Three proposed lower bounds for three attracting masses, 1, 3 and 9

In the 3D continuum (ħ = 1), three particles with masses 1, 3 and 9 have
H = p₁²/2 + p₂²/6 + p₃²/18 − 2/r₁₂ − 2/r₁₃ − 3/r₂₃.
E is the bottom of the spectrum at zero total momentum.
Test these claims.
(a) With reduced masses 3/4, 0.9 and 9/4, no pair can lie below its own ground state, so E ≥ −3/2 − 1.8 − 81/8.
(b) Replace each −g/r by its tangent in r², −3g/(2d) + gr²/(2d³), with g/d³ = 2mᵢmⱼ. All six modes then have frequency √26, so E ≥ 3√26 − 1.5·(24^(1/3) + 72^(1/3) + 486^(1/3)).
(c) The local energy of exp(−3r₁₂/2 − 1.8r₁₃ − 27r₂₃/4) is −13.425 − 2.7·cos θ₁ − (27/8)·cos θ₂ − 1.35·cos θ₃, with θᵢ the angle at i. A triangle's cosines sum to at most 3/2, at 60°, so E ≥ −13.425 − (2.7 + 27/8 + 1.35)/2.

Final and intermediate bounds are rounded outwards (lower ones down, upper ones up) unless marked otherwise, with their coefficients rounded in the safe direction. The gap comes from the printed bounds.

1. A trial state. Any state's mean energy bounds E from above. Put r₁₂ = x + y, r₁₃ = x + z, r₂₃ = y + z, with volume r₁₂r₁₃r₂₃ dx dy dz. For the weight exp(−αx − βy − γz), let Π = αβγ. In units of 1/Π³, the overlap (the integral of 1) is 2(α + β + γ)(αβ + αγ + βγ) − 4Π, and the integral of 1/r₁₂ is 2α²β² + (α + β + γ)Π. By parts, ψ = e^(−F) has ⟨p²⟩ = ⟨∇²F⟩/2. Take ψ = exp(−r₁₂/2 − r₁₃ − 3r₂₃).
ψ² has (α, β, γ) = (3, 7, 8), Π = 168 and overlap 2·18·101 − 4·168 = 2964. 1/r₁₂ gives 2·21² + 3024 = 3906, 1/r₁₃ gives 2·24² + 3024 = 4176 and 1/r₂₃ gives 2·56² + 3024 = 9296.
Then p₁² gives (1/2)·3906 + 4176 = 6129, p₂² gives (1/2)·3906 + 3·9296 = 29841 and p₃² gives 4176 + 3·9296 = 32064. The kinetic energy is (1/2)·6129 + (1/6)·29841 + (1/18)·32064 = 29458/3 and the net attraction is 2·3906 + 2·4176 + 3·9296 = 44052.
Multiplying the exponents by λ gives ⟨H⟩ ≤ 3.3129λ² − 14.862λ. At λ ≈ 2.243, E ≤ −14.862²/(4·3.3129) ≤ −16.66.

2. A bound that holds. Each of these momenta is conjugate to its pair's separation, and is squared using p₁ + p₂ + p₃ = 0:
k₁₂ = 5p₁/6 − p₂/6, k₁₂² = 5p₁²/6 + p₂²/6 − 5p₃²/36
k₁₃ = 0.9p₁ − p₃/10, k₁₃² = 0.9p₁² − 0.09p₂² + p₃²/10
k₂₃ = 2p₂/3 − p₃/3, k₂₃² = −2p₁²/9 + 2p₂²/3 + p₃²/3
The kinetic energy is at least 0.325k₁₂² + 0.306k₁₃² + 0.21k₂₃², term by term:
p₁²: (5/6)·0.325 + 0.9·0.306 − (2/9)·0.21 ≤ 1/2
p₂²: (1/6)·0.325 − 0.09·0.306 + (2/3)·0.21 ≤ 1/6
p₃²: −(5/36)·0.325 + 0.1·0.306 + (1/3)·0.21 ≤ 1/18
As ak² − g/r ≥ −g²/(4a), E ≥ −(4/0.325 + 4/0.306 + 9/0.21)/4 ≥ −17.06.

3. The claims.
(a) comes to −13.43 (rounded down), and is false: the trial state lies at least 3.23 below it. At zero total momentum the pairs' kinetic energies add up to the total only with the weights (mᵢ + mⱼ)/13, which are 4/13, 10/13 and 12/13.
(b) comes to −7.07 (rounded down), and is false: the trial state lies at least 9.59 below it. −1/r is concave in r², so its tangents lie above it, and the number is an upper bound.
(c) comes to −17.13 (rounded up). That's true, as E ≥ −17.06, but the argument fails. With unequal weights the equilateral triangle isn't the worst: the cosine terms reach 27/8 + 2.7 − 1.35 = 4.725, not 3.713.

Result: −17.06 ≤ E ≤ −16.66. The gap is 2.4% of the trial state's total binding, 16.66.